Free energy of the hard-core lattice gas on the square lattice with two types of bond

The infinite square lattice has a site at each integer (x,y). Sites that differ by (1,0) share a bond of type 1, and those that differ by (0,1) share a bond of type 2. Each site holds n = 0 or 1 particles. The Boltzmann weight has a factor (1 − nᵢnⱼ) for each bond of type 1, 8^(nᵢnⱼ) for each bond of type 2 and (1/2)^nᵢ for each site. Bound κ = lim Z^(1/N), where Z sums these weights on a rectangle of N sites with free boundaries. The free energy per site is −kT ln κ.

Bounds are rounded outwards (lower ones down, upper ones up). Gaps and percentages come from the printed numbers.

Let λₙ and μₙ be the growth factors of Z per row on an open strip and on a cylinder, with rows of n sites along x. Building Z column by column instead uses a matrix S that is symmetric, because the weights are mirror symmetric. Rayleigh's principle for S, with half of a strip as trial vector, gives κ^(n−m) ≥ λₙ/λₘ for odd m < n, and tr Sⁿ gives κⁿ ≤ μₙ for even n (Calkin–Wilf).

Each growth factor is the top eigenvalue of a transfer matrix T. Rows equivalent under spatial symmetry form one class. Entry (i, j) sums the weights of all rows of class j that can follow one of class i. Rows that are forbidden, or that nothing can follow, are left out.

Strip of 1, on 0, 1: 2T = [2 1; 2 8], so λ₁ = (5 + √11)/2 ≈ 4.1583.
Strip of 2, on 00, 01: 2T = [2 2; 2 9], so λ₂ = (11 + √65)/4 ≈ 4.7656. Closing it changes nothing, so μ₂ = λ₂.
Strip of 3, on 000, 001, 010, 101: 4T = [4 4 2 1; 4 18 2 8; 4 4 16 1; 4 32 2 64] maps (4, 24, 5, 151) to (273, 1666, 343, 10458), so 273/4 ≤ 4λ₃ ≤ 1666/24. Numerically, λ₃ ≈ 17.317.
Cylinder of 3, on 000, 001: 2T = [2 3; 2 10], so μ₃ = (6 + √22)/2 ≈ 5.3452.
Strip of 4, on 0000, 0001, 0010, 0101, 1001: 4T = [4 4 4 2 1; 4 18 4 9 8; 4 4 18 9 1; 4 18 18 65 8; 4 32 4 16 64] maps (7, 33, 19, 107, 140) to (590, 2781, 1605, 9039, 11832), so 2781/33 ≤ 4λ₄ ≤ 11832/140. Numerically, λ₄ ≈ 21.118.
Cylinder of 4, on 0000, 0001, 0101: 4T = [4 8 2; 4 22 9; 4 36 65] has the characteristic factor x³ − 91x² + 1414x − 2744, so μ₄ ≈ 17.963.
Strip of 5, on 00000, 00001, 00010, 00100, 00101, 01001, 01010, 10001, 10101: 8T = [8 8 8 4 4 4 2 2 1; 8 36 8 4 18 18 2 16 8; 8 8 36 4 4 18 16 2 1; 8 8 8 32 32 4 2 2 8; 8 36 8 32 144 18 2 16 64; 8 36 36 4 18 130 16 16 8; 8 8 64 4 4 32 128 2 1; 8 64 8 4 32 32 2 128 64; 8 64 8 32 256 32 2 128 512], so λ₅ ≈ 72.125.
Cylinder of 6, on 000000, 000001, 000101, 001001, 010101: 8T = [8 24 12 6 2; 8 52 40 20 9; 8 80 166 34 65; 8 80 68 132 16; 8 108 390 48 513], so μ₆ ≈ 73.099.
Cylinder of 8, on 00000000, 00000001, 00000101, 00001001, 00010001, 00010101, 00100101, 01010101: 16T = [16 64 32 32 16 16 16 2; 16 120 88 88 44 58 58 9; 16 176 340 144 72 296 198 65; 16 176 144 340 72 100 296 16; 16 176 144 144 268 296 100 65; 16 232 592 200 296 1416 338 513; 16 232 396 592 100 338 1318 72; 16 288 1040 256 520 4104 576 4097], so μ₈ ≈ 302.24.

Each eigenvalue lies between a Rayleigh quotient and the largest ratio (Tv)ᵢ/vᵢ of a positive vector (Collatz–Wielandt), and what follows uses those enclosures unrounded, or the exact values. The table skips some odd n, takes the best m, and gives the least gap so far in ln κ over the estimated entropy, Δ ≈ 0.10 per site.
n | m | κ ≥ | κ ≤ | gap/Δ | time
2 | 1 | 1.1460 | 2.1831 | 644% | <0.01 s
3 | 1 | 2.0407 | – | 67% | <0.01 s
4 | 1 | 1.7188 | 2.0588 | 8.8% | <0.01 s
5 | 3 | 2.0408 | – | 8.8% | <0.01 s
6 | 1 | 1.8535 | 2.0449 | 2.0% | <0.01 s
8 | 1 | 1.9108 | 2.0420 | 0.59% | <0.01 s
10 | 1 | 1.94192 | 2.04119 | 0.19% | 0.01 s
12 | 1 | 1.96120 | 2.04096 | 0.078% | 0.04 s
14 | 1 | 1.974266 | 2.040876 | 0.037% | 0.2 s
15 | 13 | 2.040834 | – | 0.021% | 0.1 s
16 | 1 | 1.983673 | 2.040850 | 0.0078% | 0.9 s

Parity matters here: λ₃/λ₂ = 3.634 exceeds κ and μ₃^(1/3) = 1.748 is below κ. In ln κ, the row n = 4 lies 172% of Δ below the best lower bound and 8.8% above the best upper one, whereas the naive λ₄^(1/4) = 2.144 lies 49% above the upper. Strips and cylinders with rows along y give 2.0326 ≤ κ ≤ 2.0412 up to n = 10.

Altogether 2.040834 ≤ κ ≤ 2.040850, so 0.7133585 ≤ ln κ ≤ 0.7133664. Averaging each interaction independently, like Pauling, gives κ ≈ 3/2 × 8/9 × 16/9 = 2.3704, whose logarithm lies 150% of Δ above the upper bound.